Carrying a lower bound's operators from one molecule to another: 6 electrons in 5 orbitals of the molecule C#COCC with its C1–C2 bond stretched to 1.40 Å

The molecule C₄H₆O (SMILES C#COCC, with its heavy atoms numbered from the left), with its C1–C2 bond stretched from 1.20 to 1.40 Å. Bond lengths in Å: C1–H6 1.05. We keep 6 electrons in 5 localized RHF/6-31G orbitals, and freeze the other 32. Filled in the mean field: 1 = σ(C1–H6), 2 = π′(C1–C2), 3 = π(C1–C2). Empty: 4 = π*(C1–C2), 5 = σ*(C1–H6).

Let a_p and b_p remove an up and a down electron from orbital p, and E_pq = a_p†a_q + b_p†b_q. Then H = Σ h_pq E_pq + ½ Σ (pq|rs) (E_pq E_rs − δ_qr E_ps) is defined by these rounded integrals, with h_pq = h_qp and (pq|rs) = (qp|rs) = (rs|pq). Any others are set to zero. That can drop small repulsion integrals. With that and the rounding, this H is only a model of the active space. Energies are in millihartree.
h11 = −2899, h22 = −2363, h33 = −2325, h44 = −2124, h55 = −1871, h13 = −6, h14 = −5, h15 = −286, h23 = 1, h24 = −1, h34 = −242, h35 = −3, h45 = 5
(11|11) = 699, (11|22) = 385, (11|33) = 361, (11|44) = 397, (11|55) = 660, (22|22) = 451, (22|33) = 412, (22|44) = 425, (22|55) = 365, (33|33) = 449, (33|44) = 459, (33|55) = 343, (44|44) = 491, (44|55) = 376, (55|55) = 684
(12|12) = 29, (13|13) = 24, (14|14) = 37, (15|15) = 155, (23|23) = 18, (24|24) = 14, (25|25) = 15, (34|34) = 142, (35|35) = 12, (45|45) = 21
(11|13) = 3, (11|14) = 2, (11|15) = 21, (11|34) = 130, (11|35) = −2, (22|15) = 78, (22|34) = 11, (22|35) = 2, (33|15) = 72, (33|34) = −11, (33|35) = 2, (44|15) = 85, (44|34) = −6, (44|35) = 2, (55|13) = 3, (55|14) = 2, (55|15) = −26, (55|34) = 120, (55|35) = −2, (55|45) = 2
(12|25) = 18, (13|14) = 29, (13|15) = −2, (13|35) = 15, (13|45) = 20, (14|35) = 18, (14|45) = 25, (15|34) = 36, (15|35) = 2, (23|24) = 2, (35|45) = 16

E₀ is the lowest energy of this finite-basis H for 6 electrons with total spin 0. ⟨H⟩ is linear in the moments γ_pq = ⟨E_pq⟩ and Γ(pq|rs) = ⟨E_pq E_rs⟩ − δ_qr γ_ps, the spin-free one- and two-electron reduced density matrices (RDMs). As H is real, we can take the state to be real, with γ_pq = γ_qp and Γ(pq|rs) = Γ(rs|pq) = Γ(qp|sr). Minimizing ⟨H⟩ over all values of the moments that meet a chosen set of necessary conditions is a semidefinite program, and gives a lower bound (the variational 2-RDM method, or bootstrap).

Our operators are the excitations E_pq, the triplet excitations M_pq = √6 b_p†a_q, the singlet pairs S_pq = b_q a_p + b_p a_q, the triplet pairs T_pq = √6 a_q a_p, the hole pairs S† and T†, and c_p = √2 a_p and c†. The square roots only clear fractions. Averaging a state over all directions of its spin leaves γ and Γ unchanged, so we always do so, for trial states too. Then γ and Γ determine the averages of our operators' products. Normal ordering gives
⟨E_pq†E_rs⟩ = δ_pr γ_qs + Γ(qp|rs)
⟨M_pq†M_rs⟩ = 3δ_pr γ_qs − Γ(qp|rs) − 2Γ(qs|rp)
⟨S_pq†S_rs⟩ = Γ(pr|qs) + Γ(ps|qr)
⟨T_pq†T_rs⟩ = Γ(pr|qs) − Γ(ps|qr)
For holes, add 2δ_pq w_rs + 2δ_rs w_pq − δ_ps w_rq − δ_rq w_ps to each Γ(pq|rs), where w = δ − γ.

The N-representability conditions that we impose are:
- Sum rules, two for the number of electrons and one for the total spin: Σ γ_pp = 6, Σ_r Γ(pq|rr) = 5γ_pq and Σ_r Γ(pr|rq) = −γ_pq.
- Box bounds: 0 ≤ γ_pp ≤ 2, 0 ≤ Γ(pp|qq) ≤ 4, and any other γ is within ±1 and Γ within ±2.
- ⟨A†A⟩ ≥ 0 for each single operator A above.
- The square O†O has ⟨O†O⟩ ≥ 0 for every real combination O of the operators in a chosen basis, so that their moment matrix ⟨A†B⟩ is positive semidefinite. It has a block for each type of operator, and the constant 1 counts as type E. Complete blocks give the P (S, T), Q (S†, T†) and G (E, M) conditions.

This H is small enough to diagonalize, so we do that first. To make a trial state, we take the main kets of the exact lowest state, and optimize and round their amplitudes. This trial state, which we don't normalize, gives an upper bound. In its kets, pq creates the singlet pair a_p†b_q† + a_q†b_p†, and pp creates a_p†b_p†.
ψ = 50|11 22 33⟩ − 11|11 22 44⟩ − 4|22 33 55⟩ + |13 22 45⟩ − |22 33 44⟩ + |22 44 55⟩
Its energy is U ≈ −9131.131, and its correlation energy, counted from its first ket, is 46. The orbitals hold 1.98, 2.00, 1.91, 0.09 and 0.01 electrons, each rounded separately. By the gap we mean U minus the lower bound, and by a gain or loss a rise or fall of the lower bound. We also solve with complete blocks beforehand, and use that bound and E₀ to judge our progress and decide when to stop.

We start from the 60 operators that come nearest to annihilating ψ, and add 9 by a quick search that, after each solve, takes the candidate with the highest estimated gain per operator. That gives this basis:
Block E: E12, E13, E14, E15, E21, E23, E24, E25, E31, E35, E44, E45, E55
Block M: all but M31, M32, M34, M42, M43, M51, M52 and M53
Block S: all but S12, S14, S23 and S24
Block S†: all but S35†, S44†, S45† and S55†
Block T: T15, T25, T34, T35, T45
Block T†: all but T35† and T45†
Block c: c4, c5
Block c†: c1†, c2†
The bound is then −9174.5.

At each step we look for single operators or small groups that would rule out the current minimizer, and shortlist them, mainly by cheap estimates that use ψ. We try each candidate by solving again, and keep the one that raises the bound most per operator. Those that we show or work through are picked afterwards: the winner, and a sample that favours large gains and violations. Choices are made before rounding, and ties or very near ties are broken arbitrarily. Gains, losses and computed bounds follow from the rounded gaps, so a very small gain or loss shows as zero. Moments, matrix entries, weights and other diagnostics are each rounded from unrounded values, so they can disagree in the last digits, or show as zero when small. Numbers are computed in floating point unless they are called proved. Proved bounds are rounded outwards, and the windows between them come from the printed numbers, as do percentages. By the minimizer we mean the optimal moments, taken near their analytic centre if they aren't unique.

In tables, O combines the new operators, and perhaps some already in the basis, so that its square has a negative average at the minimizer.

Steps 1 and 2, showing only what we keep:
step | gap | add | O | ⟨O†O⟩ | in ψ | gain
1 | 43.4 | E34, E43 | E15 + 0.9 E34 + 0.6 E43 | −1.0 | 0.30 | 27.6
2 | 15.83 | S55† | S11† + 0.1 S55† | −0.060 | 0.0031 | 3.84

The dual solution is a certificate: it writes ⟨H⟩ as the bound plus nonnegative terms, such as weighted squares. A term's slack is its value in ψ, so the slacks add up to the gap and show where the bound, or ψ, falls short. In a tight certificate, an operator's square can therefore have a large weight only if the operator nearly annihilates ψ. A certificate's split into squares isn't unique, so squares that we quote in different places can come from different splits. If a square averages to −v at the minimizer, forcing it up to zero should raise the bound by about kv²/2, where k is its stiffness. A new operator often gains more than that, since it allows other squares too. One extra solve gives the stiffness of every square: 1/k = gᵀ(∇²Φ)⁻¹g, where g is the gradient of that average with respect to the independent moments, and Φ = −μ Σ log det is the interior-point solver's barrier, summed over the blocks and scalar inequalities, at the central path's point with μ = gap/200. These estimates can be a poor guide, so we leave them out at steps where box bounds account for much of the gap, and out of a step's table, or its set of worked examples, if that has an estimate far above the gap.

Step 3. The gap is 11.99. We try 34 candidates, and show 10.
Slack in each block or other part of the certificate, leaving out any that rounds to zero: E 2.5, M 3.2, S 3.3, S† 2.7, T† 0.3.
Terms with most slack, taking at most one from each block: the square of M13 − 0.88 M14 + 0.83 M45 − 0.8 M35 + … with weight 21 has 3.0; the square of S55 + 0.58 S44 − 0.29 S15 + 0.14 S11 + … with weight 139 has 1.9; the square of E34 + 0.69 E15 + 0.3 E43 + 0.15 E45 + … with weight 81 has 1.5.
(a) The minimizer has γ34 = −0.006 (0.000 in ψ; coefficient −484 in ⟨H⟩, counting every term with this moment) and Γ(33|44) = 0.015 (0.003 in ψ). For A = M34, B = M33 and C = M43,
⟨A†A⟩ = 3γ44 − 2Γ(33|44) − Γ(34|43) = 0.258
⟨A†B⟩ = 3γ34 − 3Γ(33|34) = −0.021, ⟨B†B⟩ = 3γ33 − 3Γ(33|33) = 0.004
⟨A†C⟩ = −3Γ(34|34) = 1.22, ⟨B†C⟩ = −3Γ(33|34) = 0.00, ⟨C†C⟩ = 3γ33 − 2Γ(33|44) − Γ(34|43) = 5.72
So O = A + 0.9B − 0.2C has ⟨O†O⟩ = −0.036, against 0.0084 in ψ.
Adding M34 and M43 would give the enlarged matrix the lowest eigenvalue −0.032, whose eigenvector's square has stiffness 75, which suggests a gain of 0.04. They gain 1.37, and separately they gain 0.04 and 0.02.
(b) The minimizer has Γ(15|34) = −0.22 (−0.04 in ψ; coefficient 72 in ⟨H⟩). For A = E15, B = E34, C = E43 and D = E51,
⟨A†A⟩ = γ55 + Γ(15|51) = 0.027
⟨A†B⟩ = Γ(15|43) = 0.047, ⟨B†B⟩ = γ44 + Γ(34|43) = 0.087
⟨A†C⟩ = Γ(15|34) = −0.22, ⟨B†C⟩ = Γ(34|34) = −0.41, ⟨C†C⟩ = γ33 + Γ(34|43) = 1.91
⟨A†D⟩ = Γ(15|15) = −0.23, ⟨B†D⟩ = Γ(15|34) = −0.22, ⟨C†D⟩ = Γ(15|43) = 0.05, ⟨D†D⟩ = γ11 + Γ(15|51) = 1.97
So O = A + 0.9B + 0.3C + 0.2D has ⟨O†O⟩ = −0.086, against 0.034 in ψ.
Adding E51 would give eigenvalue −0.045 and stiffness 320, so we expect 0.32. It gains 2.94.
Gains from other candidates: E32 → 0.02; M32 → 0.02; M34 → 0.04; M34, M43 and M51 → 2.46; M53 → 0.46; S44† → 2.76; S45† → 0.89; T35† → 0.01.
We keep E51, which moves an electron from σ(C1–H6) to σ*(C1–H6). To see why E15 and E51 go together, note that E15|22 33 55⟩ = E51|11 22 33⟩. These kets have amplitudes −4 and 50 in ψ, so they cancel in E15 + 0.08 E51. Its square averages to 0.00077 in ψ, against 0.014 for E15 alone. The new certificate has E51 in the square of E15 + 0.48 E34 + 0.13 E43 + 0.12 E51 + …, with weight 108, and its cross terms with E51 supply 12 of the coefficient 72 of Γ(15|34) in ⟨H⟩.

Step 4. The gap is 9.05. We try 34 candidates, and show 9.
(a) The minimizer has γ44 = 0.105 (0.095 in ψ). For A = T24† and B = T35†,
⟨A†A⟩ = 6 − 3γ22 − 3γ44 + Γ(22|44) − Γ(24|42) = 0
⟨A†B⟩ = Γ(23|45) − Γ(25|43) = −0.0138, ⟨B†B⟩ = 6 − 3γ33 − 3γ55 + Γ(33|55) − Γ(35|53) = 0.24
So O = A + 0.06B has ⟨O†O⟩ = −0.00079, against 0.0010 in ψ.
Adding T35† would give eigenvalue −0.0074 and stiffness 73, so we expect less than 0.01. It gains 0.02.
(b) The minimizer has Γ(23|23) = −0.028 (0.000 in ψ; coefficient 18 in ⟨H⟩), Γ(24|24) = −0.06 (0.00 in ψ; coefficient 14 in ⟨H⟩), γ22 = 1.989, γ33 = 1.906, γ44 = 0.10, Γ(22|22) = 1.987, Γ(33|33) = 1.900, Γ(34|34) = −0.42 and Γ(44|44) = 0.10. For O = S33† + 0.9 S22† + 0.2 S44†,
⟨O†O⟩ = [4 − 4γ33 + 2Γ(33|33)] + 0.81[4 − 4γ22 + 2Γ(22|22)] + 0.04[4 − 4γ44 + 2Γ(44|44)] + 3.6Γ(23|23) + 0.8Γ(34|34) + 0.72Γ(24|24) = 0.176 + 0.015 + 0.152 − 0.101 − 0.336 − 0.043 = −0.137, against 0.002 in ψ.
Adding S44† would give eigenvalue −0.10 and stiffness 450, so we expect 2.3. It gains 3.09.
(c) The minimizer has Γ(14|35) = −0.14 (−0.04 in ψ; coefficient 36 in ⟨H⟩) and Γ(14|14) = −0.12 (−0.04 in ψ; coefficient 37 in ⟨H⟩). For A = E35, B = E14 and C = E41,
⟨A†A⟩ = γ55 + Γ(35|53) = 0.0128
⟨A†B⟩ = Γ(14|53) = 0.0000, ⟨B†B⟩ = γ44 + Γ(14|41) = 0.017
⟨A†C⟩ = Γ(14|35) = −0.145, ⟨B†C⟩ = Γ(14|14) = −0.121, ⟨C†C⟩ = γ11 + Γ(14|41) = 1.89
So O = A + 0.7B + 0.1C has ⟨O†O⟩ = −0.0059, against 0.010 in ψ.
Adding E41 would give eigenvalue −0.0075 and stiffness 490, so we expect 0.01. It gains 0.16.
Gains from other candidates: M31 → 0.03; M31, M34 and M43 → 1.38; M34, M43 and M51 → 2.90; M51 → 0.14; S14 → 0.22; S45† → 0.85.
We keep S44†, which puts a singlet pair into π*(C1–C2). Note that S33†|11 22 44⟩ = S44†|11 22 33⟩. These kets have amplitudes −11 and 50 in ψ, so they cancel in S33† + 0.22 S44†. Its square averages to less than 0.0001 in ψ, against 0.18 for S33† alone. The new certificate has S44† in the square of S33† − 0.7 S34† + 0.48 S11† + 0.23 S44† + …, with weight 55, and its cross terms with S44† supply 50 of the coefficient 142 of Γ(34|34) in ⟨H⟩.

Step 5. The gap is 5.96. We try 33 candidates, and show 11.
Slack by part: E 1.3, M 0.6, S 2.2, S† 1.4, T† 0.5.
Terms with most slack: the square of S45 + 0.11 S35 + 0.11 S13 + 0.05 S15 + … with weight 167 has 1.5; the square of E45 − 0.69 E13 + 0.35 E31 − 0.14 E14 + … with weight 58 has 1.0.
(a) The minimizer has Γ(14|35) = −0.14 (−0.04 in ψ; coefficient 36 in ⟨H⟩). For A = M34, B = M15 and C = M43,
⟨A†A⟩ = 3γ44 − 2Γ(33|44) − Γ(34|43) = 0.270
⟨A†B⟩ = −2Γ(13|45) − Γ(15|43) = 0.016, ⟨B†B⟩ = 3γ55 − 2Γ(11|55) − Γ(15|51) = 0.06
⟨A†C⟩ = −3Γ(34|34) = 1.23, ⟨B†C⟩ = −2Γ(14|35) − Γ(15|34) = 0.34, ⟨C†C⟩ = 3γ33 − 2Γ(33|44) − Γ(34|43) = 5.71
So O = A + 0.8B − 0.3C has ⟨O†O⟩ = −0.053, against 0.064 in ψ.
Adding M34 and M43 would give eigenvalue −0.039 and stiffness 31, so we expect 0.02. They gain 1.16, and separately they gain 0.02 and 0.01.
(b) The minimizer has Γ(14|35) = −0.14 (−0.04 in ψ; coefficient 36 in ⟨H⟩). For A = M15, B = M34, C = M43 and D = M51,
⟨A†A⟩ = 3γ55 − 2Γ(11|55) − Γ(15|51) = 0.06
⟨A†B⟩ = −2Γ(13|45) − Γ(15|43) = 0.016, ⟨B†B⟩ = 3γ44 − 2Γ(33|44) − Γ(34|43) = 0.27
⟨A†C⟩ = −2Γ(14|35) − Γ(15|34) = 0.34, ⟨B†C⟩ = −3Γ(34|34) = 1.23, ⟨C†C⟩ = 3γ33 − 2Γ(33|44) − Γ(34|43) = 5.71
⟨A†D⟩ = −3Γ(15|15) = 0.57, ⟨B†D⟩ = −2Γ(14|35) − Γ(15|34) = 0.34, ⟨C†D⟩ = −2Γ(13|45) − Γ(15|43) = 0.02, ⟨D†D⟩ = 3γ11 − 2Γ(11|55) − Γ(15|51) = 5.94
So O = A + B − 0.3C − 0.1D has ⟨O†O⟩ = −0.19, against 0.021 in ψ.
Adding M34, M43 and M51 would give eigenvalue −0.10 and stiffness 65, so we expect 0.33. They gain 2.16, and separately they gain 0.02, 0.01 and 0.15.
Gains from other candidates: E11, E22 and E33 → 0.55; E11 and E33 → 0.39; E41 → 0.02; E54 → 0.21; M43 and M51 → 1.08; M51 → 0.15; S24 → 0.04; S35† → 0.04; S45† → 0.47.
We keep M34, M43 and M51. Note that M15|22 33 55⟩ = −M51|11 22 33⟩. These kets have amplitudes −4 and 50 in ψ, so they cancel in M15 − 0.08 M51. Its square averages to 0.0023 in ψ, against 0.041 for M15 alone. The new certificate has M51 in the square of M55 − 0.74 M34 + 0.7 M11 − 0.45 M15 + 0.06 M51 + …, with weight 42, and its cross terms with M51 supply 7.9 of the coefficient 36 of Γ(14|35) in ⟨H⟩.

With 8 operators added, the gap is 3.80. We stop here, and accept this gap against the 2.628 that complete blocks would leave. We try removing each operator in turn, and drop 32 that add little. We keep these, with a gap of 4.06:
Block E: E13, E14, E15, E31, E34, E35, E43, E44, E45, E51
Block M: M11, M13, M14, M15, M24, M33, M34, M35, M41, M43, M44, M51, M55
Block S: all but S12, S14, S23, S24, S25 and S35
Block S†: all but S12†, S13†, S23†, S25†, S35† and S45†
Block T†: T15†, T23†, T24†, T34†

The sum-of-squares certificate for the conditions that we chose, rounded to rational numbers and verified in exact arithmetic, proves E₀ ≥ −9135.20. These are some of its main squares:
weight | operator | slack
173 | E15 + 0.29 E34 + 0.11 E43 + 0.1 E51 + … | 0.27
147 | S11† − 0.27 S15† + 0.18 S34† + 0.1 S33† + … | 0.11
86 | M55 + 0.73 M44 + 0.56 M11 − 0.51 M34 + … | 0.16
60 | S44 + 0.66 S15 − 0.57 S34 + 0.22 S33 + … | 0.23
Since E15 takes an electron from the nearly empty σ*(C1–H6), it nearly annihilates ψ, and its square averages to only 0.014 there.

With the trial state, we have proved −9135.20 ≤ E₀ ≤ −9131.13, a window of 4.07, or 8.8% of ψ's correlation energy. Our earlier diagonalization gave E₀ ≈ −9131.68, so the lower bound is off by 3.52 and the upper by 0.55.

The next molecule: Formyl cyanide (C₂HNO, SMILES O=CC#N, with its heavy atoms numbered from the left), with its C2–C3 bond stretched from 1.45 to 2.35 Å. It lies in the xy plane. Bond lengths in Å: O–C2 1.20; C3–N 1.15. We keep 6 electrons in 5 localized RHF/6-31G orbitals, and freeze the other 22. Filled in the mean field: 1 = πz(C3–N), 2 = π(O–C2), 3 = σ(C2–C3). Empty: 4 = σ*(O–C2–C3), 5 = πz*(C3–N). We choose molecules whose active orbitals, when localized, have the same pattern of σ and π bonds, if any. We number each one's orbitals to match the last as well as we can, by their integrals and mean-field density, and carry each operator over by those numbers. H now has these integrals:
h11 = −1941, h22 = −2140, h33 = −2234, h44 = −1875, h55 = −1623, h15 = −187, h23 = 49, h24 = 34, h34 = 99
(11|11) = 518, (11|22) = 151, (11|33) = 345, (11|44) = 254, (11|55) = 524, (22|22) = 685, (22|33) = 254, (22|44) = 418, (22|55) = 159, (33|33) = 517, (33|44) = 425, (33|55) = 387, (44|44) = 513, (44|55) = 280, (55|55) = 556
(13|13) = 24, (14|14) = 7, (15|15) = 159, (23|23) = 14, (24|24) = 100, (34|34) = 121, (35|35) = 40, (45|45) = 14
(11|15) = −41, (11|23) = 19, (11|24) = −35, (11|34) = −90, (22|15) = 25, (22|24) = 136, (22|34) = 83, (33|15) = 104, (33|23) = 4, (33|24) = −68, (33|34) = −74, (44|15) = 63, (44|23) = −26, (44|24) = −44, (44|34) = 55, (55|15) = −22, (55|23) = 22, (55|24) = −41, (55|34) = −108
(12|13) = 3, (12|14) = −2, (12|35) = 4, (12|45) = −2, (13|14) = −12, (13|25) = 4, (13|35) = 30, (13|45) = −17, (14|25) = −2, (14|35) = −16, (14|45) = 9, (15|23) = 7, (15|24) = −12, (15|34) = −38, (23|24) = 22, (23|34) = −34, (24|34) = −3, (25|35) = 6, (25|45) = −4, (35|45) = −23

As before, we first diagonalize H, solve with complete blocks, and make a trial state:
ψ = 100|11 22 33⟩ − 18|22 33 55⟩ − 14|11 22 44⟩ − 8|11 33 44⟩ + 4|11 22 34⟩ − 4|13 22 45⟩ + 3|22 44 55⟩ − 2|11 22 55⟩ + |11 23 44⟩ − |11 24 33⟩ − |15 22 44⟩ + |15 24 33⟩ − |22 34 55⟩ + |33 44 55⟩
Its energy is U ≈ −8045.823, and its correlation energy, counted from its first ket, is 60. The orbitals hold 1.93, 1.99, 1.95, 0.06 and 0.07 electrons.

With the same 45 operators, the bound is −8833 and the gap is 787. This is what removing some of them would lose, for the last H and for this one:
operator | loss before | loss now
E13 | 0.49 | 0
E15 | 19.48 | 38
E43 | 12.26 | 32
E44 | 23.51 | 4
M15 | 6.46 | 66
M55 | 20.25 | 500
S22† | 62.0 | 282
S34† | 5.42 | 88

Step 1. The gap is 787. We try 41 candidates, and show 7.
Terms with most slack: 88(2 − Γ(15|22)) has 175; 42(2 + Γ(23|55)) has 84.
The off-diagonal moments that lower the minimizer's energy most, relative to ψ, are Γ(15|33) = −2 (0.00 in ψ; coefficient 208 in ⟨H⟩), Γ(34|55) = 1.52 (0.00 in ψ; coefficient −216 in ⟨H⟩), Γ(22|34) = −1.29 (0.13 in ψ; coefficient 166 in ⟨H⟩) and Γ(24|55) = 1.58 (0.00 in ψ; coefficient −82 in ⟨H⟩).
add | O | ⟨O†O⟩ | in ψ | gain
E23 | E15 + 0.9 E23 | −3.1 | 0.08 | 54
E24 | E15 − 0.9 E24 | −3.1 | 0.10 | 78
M23 | M23 − 0.7 M15 + 0.7 M33 | −16 | 0.1 | 270
M31 | M31 − M35 | −4.1 | 0.11 | 77
M32 | M32 − 0.7 M15 + 0.7 M33 | −16 | 0.2 | 218
S23 | S23 + 0.8 S55 + 0.7 S15 | −10 | 2.0 | 195
S23† | S23† + 0.8 S15† + 0.7 S11† | −11 | 0.1 | 403
We keep S23†, which puts a singlet pair into π(O–C2) and σ(C2–C3). Since S23† puts an electron into the nearly full π(O–C2), it nearly annihilates ψ, and its square averages to only 0.0004 there. The new certificate has S23† in the square of S24† + 0.66 S23† − 0.25 S34† − 0.12 S22† + …, with weight 163, and its cross terms with S23† supply −54 of the coefficient −136 of Γ(24|33) in ⟨H⟩.

Step 2. The gap is 384. We try 39 candidates, and show 13.
Slack by part: box bounds 305, single operators 2, E 17, M 27, S 4, S† 28, T† 1.
(a) The minimizer has Γ(15|33) = −1.91 (0.00 in ψ; coefficient 208 in ⟨H⟩), γ11 = 1.62, γ15 = −0.04, γ55 = 0.38, Γ(11|33) = 2.78, Γ(13|31) = −1.30, Γ(13|35) = 0.37, Γ(33|55) = 0.39 and Γ(35|53) = −0.03. For O = M31 − M35,
⟨O†O⟩ = [3γ11 − 2Γ(11|33) − Γ(13|31)] + [3γ55 − 2Γ(33|55) − Γ(35|53)] − 2[3γ15 − Γ(13|35) − 2Γ(15|33)] = 0.60 + 0.39 − 6.66 = −5.67, against 0.11 in ψ.
Adding M31 gains 131.
(b) The minimizer has Γ(13|25) = −2 (0.00 in ψ; coefficient 8 in ⟨H⟩) and Γ(12|31) = 2 (0.00 in ψ; coefficient 6 in ⟨H⟩). For A = M32, B = M11 and C = M15,
⟨A†A⟩ = 3γ22 − 2Γ(22|33) − Γ(23|32) = 0.87
⟨A†B⟩ = −Γ(11|23) − 2Γ(12|31) = −5.73, ⟨B†B⟩ = 3γ11 − 3Γ(11|11) = 0.80
⟨A†C⟩ = −2Γ(13|25) − Γ(15|23) = 6, ⟨B†C⟩ = 3γ15 − 3Γ(11|15) = 0.06, ⟨C†C⟩ = 3γ55 − 2Γ(11|55) − Γ(15|51) = 1.14
So O = A + 0.7B − 0.7C has ⟨O†O⟩ = −15, against 0.3 in ψ.
Adding M32 would constrain Γ(15|32), Γ(15|23), Γ(12|35), Γ(13|25) and 2 more, whose box-bound terms have slack 28 + 28 + 16 + 16 + 24 = 112. It gains 61.
(c) The minimizer has Γ(12|35) = −2 (0.00 in ψ; coefficient 8 in ⟨H⟩) and Γ(12|31) = 2 (0.00 in ψ; coefficient 6 in ⟨H⟩). For A = M23, B = M11 and C = M15,
⟨A†A⟩ = 3γ33 − 2Γ(22|33) − Γ(23|32) = 0.22
⟨A†B⟩ = −Γ(11|23) − 2Γ(12|31) = −5.73, ⟨B†B⟩ = 3γ11 − 3Γ(11|11) = 0.80
⟨A†C⟩ = −2Γ(12|35) − Γ(15|32) = 6, ⟨B†C⟩ = 3γ15 − 3Γ(11|15) = 0.06, ⟨C†C⟩ = 3γ55 − 2Γ(11|55) − Γ(15|51) = 1.14
So O = A + 0.7B − 0.7C has ⟨O†O⟩ = −15, against 0.1 in ψ.
Adding M23 would constrain Γ(15|32), Γ(15|23), Γ(12|35), Γ(13|25) and 2 more, whose box-bound terms have slack 28 + 28 + 16 + 16 + 24 = 112. It gains 64.
Gains from other candidates: E22 → 87; E24 → 78; E42 → 73; M45 → 20; M52 → 73; S25 → 44; S25 and S35 → 154; S12† → 9; S13† and S25† → 57; T12† and T25† → 112.
We keep M31, which moves an electron from πz(C3–N) to σ(C2–C3) and flips its spin. The new certificate has M31 in the square of M35 − 0.88 M31 + 0.26 M14 − 0.19 M13 + …, with weight 43, and its cross terms with M31 supply 151 of the coefficient 208 of Γ(15|33) in ⟨H⟩.

Step 3. The gap is 252.5. We try 39 candidates, and show 6.
Terms with most slack: 22(2 − Γ(15|42)) has 44; 22(2 − Γ(15|24)) has 43.
Off the diagonal, the energy is lowered most by Γ(24|55) = 1.78 (0.00 in ψ; coefficient −82 in ⟨H⟩), Γ(23|55) = −2 (0.00 in ψ; coefficient 44 in ⟨H⟩), Γ(15|42) = 2 (−0.01 in ψ; coefficient −24 in ⟨H⟩) and Γ(15|24) = 2 (0.04 in ψ; coefficient −24 in ⟨H⟩).
add | O | ⟨O†O⟩ | in ψ | gain
E23, E24, E32 | E15 + 0.6 E23 − 0.6 E24 + 0.6 E32 | −6.7 | 0.12 | 135.1
M23 | M15 − M23 | −11 | 0.2 | 66.8
M25 | M25 − M31 | −11 | 0.1 | 93.4
M32 | M15 − M32 | −11 | 0.3 | 65.2
S25 | S25 + 0.8 S13 | −5.1 | 1.3 | 43.4
S25† | S14† − S25† | −2.0 | 0.08 | 36.1
We keep M25, which moves an electron from πz*(C3–N) to π(O–C2) and flips its spin.

Step 4. The gap is 159.1. We try 38 candidates.
Slack by part: box bounds 116, single operators 5, E 4, M 20, S 3, S† 10, T† 1.
Terms with most slack: 22(2 − Γ(15|42)) has 44; 14(2 + Γ(15|32)) has 28.
Off the diagonal, the energy is lowered most by Γ(24|55) = 1.78 (0.00 in ψ; coefficient −82 in ⟨H⟩), Γ(15|42) = 2 (−0.01 in ψ; coefficient −24 in ⟨H⟩), Γ(11|23) = −1.08 (−0.01 in ψ; coefficient 38 in ⟨H⟩) and Γ(34|55) = 0.18 (0.00 in ψ; coefficient −216 in ⟨H⟩).
As a check, we then solve for each operator not yet in block E, with these gains: the constant → 0.5; E11 → 0.4; E12 → 21.6; E21 → 47.7; E22 → 4.0; E23 → 26.7; E24 → 51.6; E25 → 17.5; E32 → 20.8; E33 → 1.0; E41 → 1.3; E42 → 27.4; E52 → 7.1; E53 → 0.5; E54 → 0.4; E55 → 2.8.
And for each not yet in block M: M12 → 16.9; M21 → 59.5; M22 → 0.0; M23 → 35.3; M32 → 35.1; M42 → 4.7; M45 → 19.3; M52 → 4.1; M53 → 3.8; M54 → 3.0.
And for each not yet in block S: S12 → 0.0; S14 → 0.0; S23 → 5.7; S24 → 3.9; S25 → 43.5; S35 → 1.5.
And for each not yet in block S†: S12† → 13.1; S13† → 0.0; S25† → 27.6; S35† → 0.8; S45† → 0.0.
The best of these is also the best of our candidates. We keep M21, which moves an electron from πz(C3–N) to π(O–C2) and flips its spin.

Steps 5 to 9, showing only what we keep:
step | gap | add | O | ⟨O†O⟩ | in ψ | gain
5 | 99.6 | M45 | M45 + 0.9 M21 | −4.8 | 0.24 | 54.6
6 | 45.0 | E42 | E15 − 0.5 E42 | −0.65 | 0.51 | 16.4
7 | 28.57 | M23 | M15 − M23 | −5.7 | 0.24 | 10.34
8 | 18.23 | S23 | S55 + 0.2 S11 + 0.2 S23 | −0.064 | 0.081 | 2.75
9 | 15.48 | E22, E33 | E15 − 0.7 E22 + 0.7 E33 + 0.2 E51 | −0.22 | 0.049 | 4.09

With 10 operators added, the gap is 11.39. We stop here to keep the program small. We try removing each operator in turn, and drop 9 that add little. We keep these, with a gap of 11.85:
Block E: E15, E22, E31, E33, E34, E42, E43, E45, E51
Block M: all but M12, M13, M22, M32, M42, M52, M53 and M54
Block S: S11, S15, S22, S23, S33, S34, S44, S55
Block S†: all but S12†, S13†, S14†, S25†, S35† and S45†
Block T†: T23†, T24†, T34†

The sum-of-squares certificate for the conditions that we chose, rounded to rational numbers and verified in exact arithmetic, proves E₀ ≥ −8057.68. These are some of its main squares:
weight | operator | slack
110 | E15 − 0.47 E34 + 0.22 E51 + 0.18 E33 + … | 1.5
86 | S44 + 0.73 S34 + 0.12 S33 + 0.1 S22 + … | 1.1
52 | S55 − 0.65 S15 − 0.25 S34 + 0.2 S11 + … | 1.2
21 | M15 − 0.65 M34 − 0.56 M33 − 0.35 M11 + … | 0.4
Note that E15|22 33 55⟩ = E51|11 22 33⟩. These kets have amplitudes −18 and 100 in ψ, so they cancel in E15 + 0.18 E51. Its square averages to 0.0044 in ψ, against 0.067 for E15 alone.

With the trial state, we have proved −8057.68 ≤ E₀ ≤ −8045.82, a window of 11.86, or 20% of ψ's correlation energy. Our earlier diagonalization gave E₀ ≈ −8046.43, so the lower bound is off by 11.25 and the upper by 0.61.

Here is a summary, with the gap that each H has if we give it the final basis, or complete blocks:
molecule | gap at first | added | dropped | kept | gap then | with the final basis | with complete blocks
1 | 43.4 | 8 | 32 | 45 | 4.06 | 18.68 | 2.628
2 | 787 | 10 | 9 | 46 | 11.85 | 11.85 | 4.33